One electron on the bare nuclei of dichloromethane

The 5 nuclei of CH₂Cl₂ are fixed by this idealized Z-matrix, in bohr and degrees:
Cl1
C2 Cl1 3.35
Cl3 C2 3.35 Cl1 111
H4 C2 2.05 Cl1 109 Cl3 −120
H5 C2 2.05 Cl1 109 Cl3 120
One nonrelativistic electron in ℝ³ has H = −½Δ − Σ Zᵢ/rᵢ in atomic units. We enclose the deepest levels of this ion, CH₂Cl₂⁴¹⁺.

Bounds are rounded outwards (lower ones down, upper ones up). Percentages come from the printed numbers.

Near a nucleus Z, the other 4 attract by Φ + U₁ + U₂ + …, where the multipole Uₗ has the angular mean square (Mₗrˡ)²/(2l+1), so M₁ is the field. Its 1s level should be near e = −Z²/2 − Φ. Distances are shown rounded, but all sums use them unrounded.
Cl1: Φ = 6/3.35 + 17/5.52 + 2×1/4.46 ≈ 5.318, so e ≈ −149.818. The fields, 0.56 from Cl3, 0.53 from C2, 0.050 from H4 and 0.050 from H5, combine to M₁ = 1.12; M₂ = 0.241 and M₃ = 0.055.
Cl3: Φ = 17/5.52 + 6/3.35 + 2×1/4.46 ≈ 5.318, so e ≈ −149.818. The fields, 0.56 from Cl1, 0.53 from C2, 0.050 from H4 and 0.050 from H5, combine to M₁ = 1.12; M₂ = 0.241 and M₃ = 0.055.

Cutting space into disjoint balls and their exterior, with Neumann conditions, lowers every level. For a nucleus alone in a ball of radius d, the slopes of hydrogen's regular s and p solutions at Zd give floors, in units of Z²: Cl (d = 0.9) has its first two levels above −0.501×289 and −0.126×289; C (d = 0.7) has no level under −0.522×36; H (d = 0.5) has no level under −3.056. In Cl1's ball the others attract by at most Σ Z/(distance − 0.9) ≈ 6/2.45 + 17/4.62 + 2×1/3.56, which rounds up to 6.7. The exterior's potential is harmonic, so it is lowest on some ball's surface. For each ball, here are that attraction, the floors under its first two levels, and the floor under the potential on its surface.
ball | others | first | second | surface
Cl1, Cl3 | 6.7 | −151.5 | −43.2 | −25.6
C2 | 14.4 | −33.2 | – | −23.0
H4 (the worst H) | 12.9 | −16.0 | – | −14.9
So at most 2 levels lie under ρ = −43.2, set by Cl1's second level, and the ground energy is at least −151.5, against −882 for the united atom. The balls tried give no ρ a full hartree above the 1s levels of C, so those aren't enclosed.

With that count, Temple's lower bound lies about σ²/(−43.2 − e) under the energy of a trial function with variance σ². A plain 1s has σ² ≈ M₁²/Z² + 9M₂²/2Z⁴ + 45M₃²/Z⁶. The factor 1 + Σ Uₗ(1/(lZ²) + r/((l+1)Z)), over l ≤ L, cancels those multipoles and gains about 9M₁²/4Z⁴ + 15M₂²/2Z⁶ + 525M₃²/8Z⁸.
Cl1: σ² ≈ 1.12²/289 + 0.241²/18560 + 0.055²/536390 ≈ 0.0043, and with every remainder bounded it is at most 0.0044, costing 0.0044/107 = 4.1×10⁻⁵. Polarizing gains 3.4×10⁻⁵ + 1.8×10⁻⁸ + 2.8×10⁻¹¹, and leaves σ² ≤ 3.4×10⁻⁶, 1.5×10⁻⁸, 8.4×10⁻⁹ for L = 1, 2, 3.
Cl3: σ² ≈ 1.12²/289 + 0.241²/18560 + 0.055²/536390 ≈ 0.0043, and with every remainder bounded it is at most 0.0044, costing 0.0044/107 = 4.1×10⁻⁵. Polarizing gains 3.4×10⁻⁵ + 1.8×10⁻⁸ + 2.8×10⁻¹¹, and leaves σ² ≤ 3.4×10⁻⁶, 1.5×10⁻⁸, 8.4×10⁻⁹ for L = 1, 2, 3.

Lehmann's method treats the 2 functions together: if (H−λ)(H−ρ) is negative on the span of m of them, m levels lie between λ and ρ. Terms between sites are bounded by Cauchy–Schwarz. This and Ritz's upper bounds take 0.2 s of interval arithmetic. The table has each level's enclosure without polarization, its widths before rounding as L grows, and the best enclosure.
level | near | L=0 | widths at L=1, 2, 3 | best | width/Φ
1 | Cl3 | [−149.818389, −149.818347] | 3×10⁻⁸, 1×10⁻¹⁰, 8×10⁻¹¹ | [−149.818381108, −149.818381107] | 2×10⁻⁸%
2 | Cl1 | [−149.818252, −149.818210] | 3×10⁻⁸, 1×10⁻¹⁰, 8×10⁻¹¹ | [−149.818244464, −149.818244463] | 2×10⁻⁸%

Only the rounding of the Z-matrix makes Φ differ within {Cl1, Cl3}, which symmetry would make equivalent. To more digits Cl3's e is in [−149.8183471, −149.8183470], so level 1 lies between 3.40×10⁻⁵ and 3.42×10⁻⁵ below it. The balls' −151.5 was 1.1% too low.